Self-gravitating matter in 3D: 13 fermions (10 up, 3 down)

In the 3D continuum, with ħ = G = m = 1, 13 fermions (10 up, 3 down) have H = Σ pᵢ²/2 − Σ 1/rᵢⱼ, with 78 pairs. Bound the lowest energy E at zero total momentum.

Final and intermediate bounds are rounded outwards (lower ones down, upper ones up). Gaps come from the printed bounds.

1. Pairs. Since Σ pᵢ² = Σ (pᵢ − pⱼ)²/13, H is 2/13 of a sum over pairs of −∇² − 13/(2r), whose lowest even and odd levels are −169/16 and −169/64. Ignoring the Pauli principle, E ≥ −12·(169/16) = −126.75.
The swaps of internal states sum to at least the total content (column − row) of the Young diagram with rows 10, 3, which is 45 + 0 = 45. So on average at least 123/2 pairs are odd in space, and E ≥ −(2/13)((33/2)(169/16) + (123/2)(169/64)) = −3315/64 ≥ −51.80.

2. Each particle as a nucleus. Following Lévy-Leblond, H = Σᵢ Σⱼ (pⱼ²/24 − 1/(2rᵢⱼ)) over j ≠ i. For each i the other 12 are independent fermions with levels −3/(2n²), where n = 1, 2, 3, … has 1, 4, 9, … orbitals.
For ten choices of i they fill the shells as 2, 6, 4, and Σ 1/n² = 2 + 6/4 + 4/9 = 71/18.
For three choices of i they fill the shells as 2, 5, 5, and Σ 1/n² = 2 + 5/4 + 5/9 = 137/36.
So E ≥ −(3/2)·(10·(71/18) + 3·(137/36)) = −1831/24 ≥ −76.30.

3. A determinant. Fill the unit oscillator's orbitals, labelled by Cartesian quanta: (0,0,0) (1,0,0) (0,1,0) (0,0,1) (2,0,0) (1,1,0) (1,0,1) (0,2,0) (0,1,1) (0,0,2) for spin up; (0,0,0) (1,0,0) (0,1,0) for spin down. The pair distribution follows from the form factors ⟨a|e^(ik·r)|b⟩, quoted without e^(−x/2), where x = k²/2. Each mode contributes the Laguerre polynomial Lₙ(y) on the diagonal, and the squared modulus (m!/n!)y^(n−m)[Lₘ^(n−m)(y)]² between m < n quanta, with y half the square of that component of k.
Averaged over directions, the square of the diagonal form factors' sum is 169 − 442x/3 + 45.2x² − 17x³/3 + x⁴/4.
Exchange removes the sum of all squared moduli, 10 + 5x² − x³ + x⁴/4 (spin up) and 3 + 8x²/15 (spin down).
Halving the rest, Σ⟨e^(ik·rᵢⱼ)⟩ = (78 − 221x/3 + 119x²/6 − 7x³/3)e^(−x). By Fourier transformation, xʲe^(−x) adds to ⟨rˢ⟩ the Gaussian's value times (−s/2)(1 − s/2)…(j − 1 − s/2).
In Σ⟨1/rᵢⱼ⟩ the powers of x count as 1, 1/2, 3/4, 15/8 times √(2/π), which gives (78 − 221/6 + 119/8 − 35/8)·√(2/π) ≥ 41.224.
No particle can lose a quantum, so the centre of mass is in its ground state, and the relative motion has the oscillator energy 17 + 18 = 35, half of it kinetic.
The best dilation gives E ≤ −41.224²/70 ≤ −24.27. Jensen's inequality with Σ⟨rᵢⱼ²⟩ = 455 would have given only −78³/(455·70) ≤ −14.89.

Result: −51.80 ≤ E ≤ −24.27. Relative to the trial state's total binding, 24.27, the gaps are 422% (pairs), 113% (even and odd pairs) and 214% (Lévy-Leblond). As bosons in one Gaussian, the 13 would reach −(78·√(2/π))²/36 ≤ −107.58, so the Pauli principle costs at least 55.78.

Second case. With ħ = G = m = 1, 13 fermions (9 up, 4 down) have H = Σ pᵢ²/2 − Σ 1/rᵢⱼ, with 78 pairs.

1. Pairs. Since Σ pᵢ² = Σ (pᵢ − pⱼ)²/13, H is 2/13 of a sum over pairs of −∇² − 13/(2r), whose lowest even and odd levels are −169/16 and −169/64. Ignoring the Pauli principle, E ≥ −12·(169/16) = −126.75.
The swaps of internal states sum to at least the total content (column − row) of the Young diagram with rows 9, 4, which is 36 + 2 = 38. So on average at least 58 pairs are odd in space, and E ≥ −(2/13)(20·(169/16) + 58·(169/64)) = −897/16 ≥ −56.07.

2. Each particle as a nucleus. Following Lévy-Leblond, H = Σᵢ Σⱼ (pⱼ²/24 − 1/(2rᵢⱼ)) over j ≠ i. For each i the other 12 are independent fermions with levels −3/(2n²), where n = 1, 2, 3, … has 1, 4, 9, … orbitals.
For nine choices of i they fill the shells as 2, 7, 3, and Σ 1/n² = 2 + 7/4 + 3/9 = 49/12.
For four choices of i they fill the shells as 2, 6, 4, and Σ 1/n² = 2 + 6/4 + 4/9 = 71/18.
So E ≥ −(3/2)·(9·(49/12) + 4·(71/18)) = −1891/24 ≥ −78.80.

3. A determinant. Fill the unit oscillator's orbitals, labelled by Cartesian quanta: (0,0,0) (1,0,0) (0,1,0) (0,0,1) (2,0,0) (1,1,0) (1,0,1) (0,2,0) (0,0,2) for spin up; (0,0,0) (1,0,0) (0,1,0) (0,0,1) for spin down.
Averaged over directions, the square of the diagonal form factors' sum is 169 − 416x/3 + 39.8x² − 488x³/105 + 27x⁴/140.
Exchange removes the sum of all squared moduli, 9 + 59x²/15 − 5x³/7 + 27x⁴/140 (spin up) and 4 + x² (spin down).
Halving the rest, Σ⟨e^(ik·rᵢⱼ)⟩ = (78 − 208x/3 + 523x²/30 − 59x³/30)e^(−x).
In Σ⟨1/rᵢⱼ⟩ the powers of x count as 1, 1/2, 3/4, 15/8 times √(2/π), which gives (78 − 104/3 + 13.075 − 59/16)·√(2/π) ≥ 42.065.
No particle can lose a quantum, so the centre of mass is in its ground state, and the relative motion has the oscillator energy 16 + 18 = 34, half of it kinetic.
The best dilation gives E ≤ −42.065²/68 ≤ −26.02. Jensen's inequality with Σ⟨rᵢⱼ²⟩ = 442 would have given only −78³/(442·68) ≤ −15.78.

Result: −56.07 ≤ E ≤ −26.02. Relative to the trial state's total binding, 26.02, the gaps are 387% (pairs), 115% (even and odd pairs) and 203% (Lévy-Leblond). As bosons in one Gaussian, the 13 would reach −(78·√(2/π))²/36 ≤ −107.58, so the Pauli principle costs at least 51.51.

Third case. With ħ = G = m = 1, 13 fermions (8 up, 5 down) have H = Σ pᵢ²/2 − Σ 1/rᵢⱼ, with 78 pairs.

1. Pairs. Since Σ pᵢ² = Σ (pᵢ − pⱼ)²/13, H is 2/13 of a sum over pairs of −∇² − 13/(2r), whose lowest even and odd levels are −169/16 and −169/64. Ignoring the Pauli principle, E ≥ −12·(169/16) = −126.75.
The swaps of internal states sum to at least the total content (column − row) of the Young diagram with rows 8, 5, which is 28 + 5 = 33. So on average at least 111/2 pairs are odd in space, and E ≥ −(2/13)((45/2)(169/16) + (111/2)(169/64)) = −3783/64 ≥ −59.11.

2. Each particle as a nucleus. Following Lévy-Leblond, H = Σᵢ Σⱼ (pⱼ²/24 − 1/(2rᵢⱼ)) over j ≠ i. For each i the other 12 are independent fermions with levels −3/(2n²), where n = 1, 2, 3, … has 1, 4, 9, … orbitals.
For eight choices of i they fill the shells as 2, 8, 2, and Σ 1/n² = 2 + 8/4 + 2/9 = 38/9.
For five choices of i they fill the shells as 2, 7, 3, and Σ 1/n² = 2 + 7/4 + 3/9 = 49/12.
So E ≥ −(3/2)·(8·(38/9) + 5·(49/12)) = −1951/24 ≥ −81.30.

3. A determinant. Fill the unit oscillator's orbitals, labelled by Cartesian quanta: (0,0,0) (1,0,0) (0,1,0) (0,0,1) (2,0,0) (1,1,0) (0,2,0) (0,0,2) for spin up; (0,0,0) (1,0,0) (0,1,0) (0,0,1) (2,0,0) for spin down.
Averaged over directions, the square of the diagonal form factors' sum is 169 − 416x/3 + 41.2x² − 548x³/105 + 79x⁴/315.
Exchange removes the sum of all squared moduli, 8 + 3x² − 7x³/15 + 179x⁴/1260 (spin up) and 5 + 1.4x² − 3x³/35 + x⁴/36 (spin down).
Halving the rest, Σ⟨e^(ik·rᵢⱼ)⟩ = (78 − 208x/3 + 18.4x² − 7x³/3 + 17x⁴/420)e^(−x).
In Σ⟨1/rᵢⱼ⟩ the powers of x count as 1, 1/2, 3/4, 15/8, … times √(2/π), which gives (78 − 104/3 + 13.8 − 35/8 + 17/64)·√(2/π) ≥ 42.306.
No particle can lose a quantum, so the centre of mass is in its ground state, and the relative motion has the oscillator energy 16 + 18 = 34, half of it kinetic.
The best dilation gives E ≤ −42.306²/68 ≤ −26.32. Jensen's inequality with Σ⟨rᵢⱼ²⟩ = 442 would have given only −78³/(442·68) ≤ −15.78.

Result: −59.11 ≤ E ≤ −26.32. Relative to the trial state's total binding, 26.32, the gaps are 382% (pairs), 125% (even and odd pairs) and 209% (Lévy-Leblond). As bosons in one Gaussian, the 13 would reach −(78·√(2/π))²/36 ≤ −107.58, so the Pauli principle costs at least 48.47.